Branching on symmetry in a 2-RDM bound: 10 electrons in 7 orbitals of NiF₂

NiF₂, bent to 120°. It lies in the yz plane. We keep 10 electrons in 7 localized RHF/def2-SVP orbitals, and freeze the other 36. Filled in the mean field: 1 = dxz(Ni), 2 = p(F2), 3 = p(F3), 4 = px(F2), 5 = p′(F2). Empty: 6 = s(Ni), 7 = dyz(Ni).

H = Σ h_pq E_pq + ½ Σ (pq|rs)(E_pq E_rs − δ_qr E_ps), where E_pq = a_p†a_q + b_p†b_q, and a and b annihilate up and down electrons. Our bounds are for this finite model, defined by these rounded integrals, with h_pq = h_qp, (pq|rs) = (qp|rs) = (rs|pq) and all others zero. Repulsion integrals under 4 were replaced by their mean field. All energies are in millihartree.
h11 = −4206, h22 = −5338, h33 = −3167, h44 = −5332, h55 = −5309, h66 = −2848, h77 = −4218, h14 = 35, h23 = −30, h25 = −18, h26 = −340, h27 = 139, h35 = −10, h36 = −47, h37 = −229, h56 = 127, h57 = 108, h67 = 112
(11|11) = 1018, (11|22) = 328, (11|33) = 328, (11|44) = 293, (11|55) = 296, (11|66) = 369, (11|77) = 889, (22|22) = 801, (22|33) = 190, (22|44) = 749, (22|55) = 742, (22|66) = 288, (22|77) = 356, (33|33) = 801, (33|44) = 181, (33|55) = 183, (33|66) = 288, (33|77) = 356, (44|44) = 863, (44|55) = 771, (44|66) = 282, (44|77) = 319, (55|55) = 846, (55|66) = 283, (55|77) = 323, (66|66) = 280, (66|77) = 363, (77|77) = 913
(16|16) = 7, (17|17) = 36, (24|24) = 41, (25|25) = 41, (26|26) = 25, (27|27) = 32, (36|36) = 25, (37|37) = 32, (45|45) = 42, (46|46) = 7, (56|56) = 9, (57|57) = 10, (67|67) = 10
(11|14) = 12, (11|23) = 7, (11|25) = 5, (11|26) = −29, (11|27) = 94, (11|35) = 6, (11|36) = 29, (11|37) = 94, (11|57) = 38, (22|14) = −5, (22|23) = 5, (22|26) = 92, (22|27) = −76, (22|36) = 14, (22|37) = 23, (22|56) = −24, (22|57) = −37, (22|67) = −30, (33|23) = 5, (33|25) = 4, (33|26) = −14, (33|27) = 23, (33|36) = −92, (33|37) = −76, (33|57) = 9, (33|67) = 30, (44|14) = −6, (44|23) = 4, (44|26) = 87, (44|27) = −77, (44|36) = 13, (44|37) = 19, (44|56) = −25, (44|57) = −42, (44|67) = −29, (55|14) = −5, (55|23) = 4, (55|26) = 85, (55|27) = −75, (55|36) = 13, (55|37) = 19, (55|56) = −28, (55|57) = −48, (55|67) = −27, (66|27) = 12, (66|37) = 12, (66|57) = 6, (77|14) = 9, (77|23) = 9, (77|25) = 6, (77|26) = −21, (77|27) = 92, (77|35) = 6, (77|36) = 21, (77|37) = 92, (77|57) = 37
(12|17) = 6, (13|17) = 6, (24|46) = 5, (24|47) = −6, (25|56) = 5, (25|57) = −6, (26|27) = −22, (26|56) = −5, (26|57) = −10, (26|67) = −6, (27|37) = 12, (27|57) = 13, (27|67) = 4, (36|37) = 22, (36|67) = −6, (37|57) = 5, (37|67) = −4, (45|47) = −4

We want a narrow window on the energy E of the lowest singlet. Does symmetry help more than further positivity conditions? The variational 2-RDM (two-electron reduced density matrix) lower bound, or bootstrap, is a semidefinite program. Its unknowns are the one- and two-body moments (expectation values), and it minimizes ⟨H⟩ under conditions that the true state meets. The moments that it finds, the minimizer, need not be those of any state. They can be taken real, and averaged over spin rotations and the changes of orbitals' signs that leave H unchanged. We start with the sum rules ⟨N⟩ = 10, ⟨E_pq N⟩ = 10⟨E_pq⟩ and ⟨S²⟩ = 0, and with ⟨O†O⟩ ≥ 0 for every O that removes two electrons (the P condition), adds two (Q) or moves one (G). Our plan from the start is to branch on a symmetry. In the first step we compare that with some cheap conditions, and then we set a target for the gap. At each later step we try further conditions, going on to larger ones, up to a limit, if none gains much. We shortlist them by their results, and from that list keep the cheapest that meets the target, or else the cheapest that gains at least three quarters as much as the best.

For orbital 1, say, α1 = a1†a1, β1 = b1†b1, α1′ = 1 − α1, n1 = E11, m1 = 2 − n1, and z1, s1 and d1 project on zero, single and double occupation. A configuration lists the number of electrons in each orbital. The upper bound comes from a trial state, here the lowest singlet eigenvector, at −26391.792. Its main configurations, with their weights rounded down, are 2222200 95.0%, 0222202 4.4%, 2022211 0.06%, 2202211 0.06%, 1221202 0.04%, 2202220 0.03%. Numbers are computed in floating point unless they are called proved. Proved bounds are rounded outwards. Unproved energies and gains can be off by 1 in their last digit, as we round them so that they add up. Working uses the printed numbers, an expectation value given without working uses the unrounded moments, and a 0 may be a small number rounded.

Step 1. P, Q and G give −26392.996, which leaves a gap of 1.204. We show a few of the moments, rounded, in units of 10⁻⁴. We mostly pick ones that differ a lot from the trial state's, or that a test below depends on.
moment | meaning | trial state | minimizer
n6 | electrons in s(Ni) | 38 | 76
z1 | dxz(Ni) empty | 445 | 447
m1n6 | holes in dxz(Ni) times electrons in s(Ni) | 5 | 55
m1n7 | holes in dxz(Ni) times electrons in dyz(Ni) | 1786 | 1858
n6n7 | electrons in s(Ni) times electrons in dyz(Ni) | 21 | 103
E72² | a pair from p(F2) to dyz(Ni) | −381 | −506
E73² | a pair from p(F3) to dyz(Ni) | −377 | −497
Against the trial state, the minimizer changes the terms of H that move no electrons by +1.83. Among the others, it saves most on moving a pair from p(F2) to dyz(Ni) (−0.40), then a pair from p(F3) to dyz(Ni) (−0.38), then an electron from p(F2) to dyz(Ni) (−0.33).

To find the numbered tests, we scan thousands of simple inequalities at the minimizer, and pick a few that it breaks, favouring short ones with a large estimated gain.

(1) X = n7 − m1, the electrons in dxz(Ni) and dyz(Ni) less 2, takes integer values, so X² ≥ X.
⟨X⟩ = ⟨n7 − m1⟩ = 992 − 929 = 63
⟨X²⟩ = ⟨m1 + n7 + 2 z1 + 2 d7 − 2 m1n7⟩ = 929 + 992 + 2(447) + 2(474) − 2(1858) = 47
⟨½X(X − 1)⟩ = ½(47) − ½(63) = −8, which is impossible. The trial state gives 12.7. Mixing in 8/20.7 ≈ 39% of the trial state would repair it, so alone it can close at most that much of the gap.

Erdahl's T2 condition is ⟨O†O + OO†⟩ ≥ 0 for any sum O of products of a creator followed by two annihilators. The three-body terms cancel. Braces limit O to some orbitals. Three sets in braces give the orbitals for each of O's three factors. Doublet or quartet limits O to that spin. We can ask that a few orbitals have a positive reduced density matrix, with only the electron numbers and spins that the other orbitals can complete. Its higher moments are new unknowns, shared with any other condition on those orbitals.
A condition's cost is its number of Lagrange multipliers: one for an equation or inequality, and r(r + 1)/2 for each spin block with r rows, which makes 3724 for P, Q and G. Its least eigenvalue is that of its matrix at the current minimizer, in the moments' units, with a row for each distinct product of operators. Its gain is the rise in the bound when we add it and solve again. A density matrix has a row for each allowed state. Higher moments are chosen to make the least eigenvalue as large as possible, even where kept conditions share them.
To search for good orbitals for a type of condition, we estimate the gains of many choices, solve with up to three of the most promising, and list the best. Other candidates may just take the orbitals of a numbered test. In all we solve with 11 conditions, and list 5.
condition | cost | least eigenvalue | gain
(1) alone | 1 | – | 0.066
density matrix of {1,7} | 15 | −0.90 | 0.066
quartet T2 on {2,6,7} | 45 | −8.6 | 0.052
density matrix of {1,2,7} | 91 | −1.4 | 0.315
T2 on {2,3,5,6,7}†{1}{2,3,7} | 585 | −13 | 0.358

Now consider symmetry. Every term of H changes the number of electrons in {1,4} by an even amount, so an eigenstate can be taken to have a definite parity there, which is that of the number of singly occupied orbitals.
{1,4} is even in the trial state, which requires −s1 + s4 = 0. The minimizer has ⟨−s1 + s4⟩ = −35 + 5 = −30, which shows that it mixes in the other parity.

We can add the density matrix of such a set with both parities, or branch: solve once with only its even states and once with only its odd ones, and take the lower of the two bounds.
orbitals | both parities | even | odd | gain
{1,4} | −26392.996 | −26392.656 | −26346.711 | 0.340
As planned, we branch on {1,4}, which gains less than the best of the conditions above, even though we put a low cap on their cost. Adding all of T1 instead, as defined below, would gain 0.744 at a cost of 6958. The odd branch is already above the trial state, so only the even one needs more work, and its gap is 0.864. We set a target of 0.07. From now on, a density matrix keeps only the states that can occur in that branch.

Step 2. The unit is now 10⁻⁵.
moment | meaning | trial state | minimizer
m1m4 | holes in dxz(Ni) times holes in px(F2) | 42 | 116
m1n6 | holes in dxz(Ni) times electrons in s(Ni) | 54 | 660
m1n7 | holes in dxz(Ni) times electrons in dyz(Ni) | 17861 | 18705
n6n7 | electrons in s(Ni) times electrons in dyz(Ni) | 210 | 999
E72 | an electron from p(F2) to dyz(Ni) | 2329 | 2691

(2) X = β4′ + α7 − α1′ takes integer values, so X(X − 1) ≥ 0.
⟨½X(X − 1)⟩ = ⟨α1′ − α1′β4′ − α1′α7 + β4′α7⟩ = 4677 − 48 − 4676 + 29 = −18, which is impossible. The trial state gives 1.2.

T1 is like T2, but for products of three annihilators.
(3) This tests the amplitude for moving an electron from p(F3) to dyz(Ni) with the T1 operators u = a1a7b7, v = a1b2a7 and w = a1b3a7, writing (u,v) for ⟨u†v + vu†⟩.
(u,u) = ⟨α1α7β7 + α1′α7′β7′⟩ = ⟨α1′ − α1′α7 − α1′β7 + α7β7⟩ = 4677 − 4676 − 4676 + 4726 = 51
(v,v) = ⟨α1β2α7 + α1′β2′α7′⟩ = ⟨α7 + α1′β2′ − α1′α7 − β2′α7⟩ = 4939 + 74 − 4676 − 146 = 191
(w,w) = ⟨α1β3α7 + α1′β3′α7′⟩ = ⟨α7 + α1′β3′ − α1′α7 − β3′α7⟩ = 4939 + 78 − 4676 − 145 = 196
(u,v) = ⟨b7†b2α1′ − b7†b2α7⟩ = 5 − (−94) = 99
(u,w) = ⟨b7†b3α1′ − b7†b3α7⟩ = 5 − (−96) = 101
(v,w) = ⟨−b3†b2α1′ + b3†b2α7⟩ = −(−34) + (−80) = −46
For O = 2u − v − w, (O,O) = 4(51) + 191 + 196 − 4(99) − 4(101) + 2(−46) = −301, which is impossible. The trial state gives 460.

T2′ extends T2 by letting each of its two squares add its own single annihilators, on any of the same orbitals, to O. A triangle inequality says that the probabilities of an occupation pattern on three spin orbitals and of its opposite have a nonnegative sum.
We solve with 16 conditions, and list 10.
condition | cost | least eigenvalue | gain
(2) alone | 1 | – | 0.013
(3) with any coefficients | 6 | −50 | 0.033
T1 on {1,3,7} | 37 | −45 | 0.020
(2) for every choice of orbitals | 105 | – | 0.013
T1 on {1,2,3,7} | 220 | −136 | 0.199
quartet T2 on {2,3,6,7} | 300 | −119 | 0.240
T2 on {6,7}†{2,6,7}{3,6,7} | 484 | −92 | 0.144
T2′ on {6,7}†{6,7}{2,3,6} | 520 | −91 | 0.139
T2 on {2,3,5,6,7}†{1}{2,3,7} | 585 | −102 | 0.226
all triangle inequalities | 728 | −19 | 0.013
We keep T1 on {1,2,3,7}, and the gap falls to 0.665.

Step 3. The unit is now 10⁻⁴.
moment | meaning | trial state | minimizer
m1 | holes in dxz(Ni) | 893 | 945
n7 | electrons in dyz(Ni) | 944 | 1002
n6n7 | electrons in s(Ni) times electrons in dyz(Ni) | 21 | 69
E41 | an electron from dxz(Ni) to px(F2) | −60 | −110
E71² | a pair from dxz(Ni) to dyz(Ni) | −4110 | −4179

We solve with 18 conditions, and list 7.
condition | cost | least eigenvalue | gain
quartet T2 on {2,6,7} | 45 | −4.9 | 0.045
T2 on {6,7}†{2,3}{6,7} | 172 | −5.2 | 0.044
T1 on {2,3,6,7} | 220 | −1.5 | 0.002
T2′ on {5,6,7}†{6}{2,3,7} | 451 | −3.3 | 0.019
density matrix of {2,3,6,7} | 507 | −0.73 | 0.372
T1 on {1,2,3,4,7} | 875 | −6.5 | 0.170
T2 on {2,6,7}†{2,6,7}{3,6,7} | 1074 | −5.5 | 0.093
We keep the density matrix of {2,3,6,7}, and the gap falls to 0.293.

Step 4.
moment | meaning | trial state | minimizer
n6 | electrons in s(Ni) | 38 | 54
m1m4 | holes in dxz(Ni) times holes in px(F2) | 4 | 14
m1n7 | holes in dxz(Ni) times electrons in dyz(Ni) | 1786 | 1818
n6n7 | electrons in s(Ni) times electrons in dyz(Ni) | 21 | 47
E72E75 | electrons from p(F2) to dyz(Ni) and from p′(F2) to dyz(Ni) | −162 | −212
Against the trial state, the minimizer changes the terms of H that move no electrons by +0.488. Among the others, it saves most on moving two electrons from p(F2) and p′(F2) to dyz(Ni) (−0.129), then a pair from dxz(Ni) to s(Ni) (−0.107), then an electron from p(F2) to dyz(Ni) (−0.081).

(4) X = β4′ + β5′ + α7 − α1′ takes integer values, so X(X − 1) ≥ 0.
⟨½X(X − 1)⟩ = ⟨α1′ − α1′β4′ − α1′β5′ − α1′α7 + β4′β5′ + β4′α7 + β5′α7⟩ = 455 − 6 − 2 − 455 + 0 + 3 + 3 = −2, which is impossible. The trial state gives 1.4.

We solve with 12 conditions, and list 5.
condition | cost | least eigenvalue | gain
density matrix of {1,4,5,7} | 161 | −0.37 | 0.122
T2′ on {4,5,7}†{1}{2,5,7} | 451 | −2.7 | 0.104
T1 on {1,2,3,4,7} | 875 | −2.7 | 0.042
quartet T2 on {1,2,4,5,7} | 1275 | −2.8 | 0.124
T2 on {1,4,5,7}†{1,5}{2,3,7} | 1476 | −2.7 | 0.125
We keep the density matrix of {1,4,5,7}, and the gap falls to 0.171.

Step 5. The unit is now 10⁻⁵.
moment | meaning | trial state | minimizer
n6 | electrons in s(Ni) | 379 | 456
m1n6 | holes in dxz(Ni) times electrons in s(Ni) | 54 | 169
n6n7 | electrons in s(Ni) times electrons in dyz(Ni) | 210 | 353
E65² | a pair from p′(F2) to s(Ni) | −1220 | −2041
E72E75 | electrons from p(F2) to dyz(Ni) and from p′(F2) to dyz(Ni) | −1619 | −1921

We solve with 18 conditions, and list 7.
condition | cost | least eigenvalue | gain
density matrix of {1,4,6,7} | 161 | −4.3 | 0.040
T2′ on {4}†{1,7}{1,2,3} | 246 | −1.4 | 0.002
T1 on {1,2,3,5,7} | 875 | −11 | 0.003
quartet T2 on {2,3,5,6,7} | 1275 | −16 | 0.050
T2 on {3,5,7}†{1,2,5}{1,3,7} | 1626 | −9.8 | 0.023
T1 on {1,2,3,4,5,7} | 2695 | −33 | 0.069
T2 on {2,3,5,7}†{3,6,7}{2,5,6,7} | 3906 | −10 | 0.028
We keep T1 on {1,2,3,4,5,7}, and the gap falls to 0.102.

Step 6.
moment | meaning | trial state | minimizer
n6 | electrons in s(Ni) | 379 | 411
m1n6 | holes in dxz(Ni) times electrons in s(Ni) | 54 | 104
n6n7 | electrons in s(Ni) times electrons in dyz(Ni) | 210 | 264
E61² | a pair from dxz(Ni) to s(Ni) | −610 | −1839
E65² | a pair from p′(F2) to s(Ni) | −1220 | −1604

We solve with 14 conditions, and list 7.
condition | cost | least eigenvalue | gain
all triangle inequalities | 728 | 0.35 | 0.000
T2 on {2,5,6,7}†{5,6}{2,6,7} | 1200 | −1.9 | 0.001
quartet T2 on {2,3,5,6,7} | 1275 | −6.6 | 0.023
T1 on {2,3,4,5,6,7} | 2695 | −1.9 | 0.000
T2′ on {2,5,6,7} | 2928 | −2.3 | 0.002
all of T1 | 6958 | −13 | 0.042
T2 on {1,2,3,4,5,6}†{1,7}{1,2,3,4,5,7} | 8745 | −9.9 | 0.024
We keep all of T1, and the gap falls to 0.060.

That meets the target. Without branching, the same additions and the density matrix of {1,4} with both parities would leave 0.172. For comparison, the even branch would leave 0.259 with all of T1 at a cost of 6958, or 0.012 with all of T2′ at a cost of 74781.

For the conditions that we kept, the Lagrange multipliers write H as a constant plus terms with nonnegative expectation values (a sum-of-squares certificate, too long to print). Rounding them and the trial state, checking in exact arithmetic and rounding the result outwards proves that the odd branch is at least −26346.712, and that −26391.853 ≤ E ≤ −26391.792.
Evaluating the certificate in the trial state shows where the remaining gap is, rounded so as to add up: 0.020 in Q, 0.015 in G, 0.006 in the density matrix of {2,3,6,7}, 0.007 in the density matrix of {1,4,5,7} and 0.012 in all of T1. The other conditions have under 0.001 each.